Casimir bounds for Cr₈ as a ring of 8 with third-neighbour bonds

All 8 sites are Cr³⁺ (s = 3/2). H = Σ J Sᵢ·Sⱼ over 16 bonds (model values, cm⁻¹):
J = 20 on 5–8
J = 8 on 1–2, 1–4, 1–6, 1–8, 2–3, 2–5, 2–7, 3–4, 3–6, 3–8, 4–5, 4–7, 5–6, 6–7
J = 4 on 7–8
Bound E₀, the lowest of its 65,536 energies, by splitting H into solvable pieces.

Bounds are rounded outwards (lower ones down, upper ones up). Gaps, the slack and its shares come from the printed numbers.

If H is a sum of pieces, E₀ is at least the sum of their lowest eigenvalues. S(A) sums the spins on the sites A, so S(A)² = Σ s(s+1) + 2Σ Sᵢ·Sⱼ. Two such spins of sizes a and b, coupled to c (written a ⊗ b → c), have S(A)·S(B) = [c(c+1) − a(a+1) − b(b+1)]/2. Images are under the 12 symmetries generated by (4 6), (2 4) and (1 3).

Minimizing each bond, E₀ ≥ −14×8×(3/2)×(3/2 + 1) − 20×(3/2)×(3/2 + 1) − 4×(3/2)×(3/2 + 1) = −510. That would need S₁·S(2,4,6,8) = −4×3.75 = −15, below its minimum −10.5.

A star is a site with some of its neighbours. A linear program shares the couplings among stars:
  8 S₂·S(1,3,5,7) ≥ −8×(3/2)×(6 + 1) = −84; likewise S₄·S(1,3,5,7) and S₆·S(1,3,5,7)
  6 S₈·S(1,3,5) ≥ −6×(3/2)×(9/2 + 1) = −49.5
  2 S₈·S(1,5,7) ≥ −2×(3/2)×(9/2 + 1) = −16.5; likewise S₈·S(3,5,7)
  10 S₅·S₈ ≥ −10×(3/2)×(3/2 + 1) = −37.5
Pairs in several pieces get their full J: 6 + 2 = 8 on 1–8; 10 + 6 + 2×2 = 20 on 5–8; 2×2 = 4 on 7–8 (and pairs equivalent by symmetry). So E₀ ≥ −3×84 − 49.5 − 2×16.5 − 37.5 = −372. Bicliques such as S(1,3,5,7)·S(2,4,6,8) gain nothing.

Any state's mean energy bounds E₀ from above. A collinear state with 2, 4, 6, 8 down satisfies every bond and gives −45 − 14×18 − 9 = −306. In a coupled state Sᵢ acts as gᵢS(A) (projection theorem), with g = 1 at first. Joining A to B adds the energy K times the product S(A)·S(B), where K = Σ J gᵢgⱼ over the bonds between them:
  Align S(1,3,5,7) to 6: g = 1/4.
  Align S(2,4,6,8) to 6: g = 1/4.
  S(1,3,5,7) with S(2,4,6,8), 6 ⊗ 6 → 0: product (0 − 42 − 42)/2 = −42, K = 14×8×(1/4)×(1/4) + 20×(1/4)×(1/4) + 4×(1/4)×(1/4) = 8.5, energy −357.
So E₀ ≤ −357, with S = 0.

method | certified E₀ | relative gap to −359.574
16 bonds | ≥ −510.00 | 42%
+ 88 stars | ≥ −372.00 | 3.5%
+ 121 bicliques | ≥ −372.00 | 3.5%
+ mixtures of S(A)², S(B)², S(A)·S(B) (<0.1 s) | ≥ −372.00 | 3.5%
SDP, ⟨O†O⟩ ≥ 0 for O linear in the spins (12 moments, <0.1 s) | ≥ −510.01 | 42%
SDP, O quadratic (116 moments, <0.1 s) | ≥ −359.649 | 0.021%
collinear | ≤ −306.00 | 15%
coupled | ≤ −357.00 | 0.72%
matrix-product state (16 multiplets kept, S = 0, 0.5 s) | ≤ −359.574 | 0

Uncertified ⟨Sᵢ·Sⱼ⟩, averaged over images, in the matrix-product state (coupled state in brackets): −2.64 (−2.63) on 1–2, −2.53 (−2.63) on 1–8, −2.48 (−2.63) on 2–5, −2.69 (−2.63) on 2–7, −2.94 (−2.63) on 5–8, −2.36 (−2.63) on 7–8. The last split's slack, −359.574 + 372 = 12.426, divides among its pieces by how far their means in that state (from unrounded correlations) exceed their minima:
piece | mean | minimum | share with images
10 S₅·S₈ | −29.4 | −37.5 | 65%
2 S₈·S(1,5,7) | −15.66 | −16.5 | 14%
6 S₈·S(1,3,5) | −48.0 | −49.5 | 12%
8 S₂·S(1,3,5,7) | −83.63 | −84 | 9%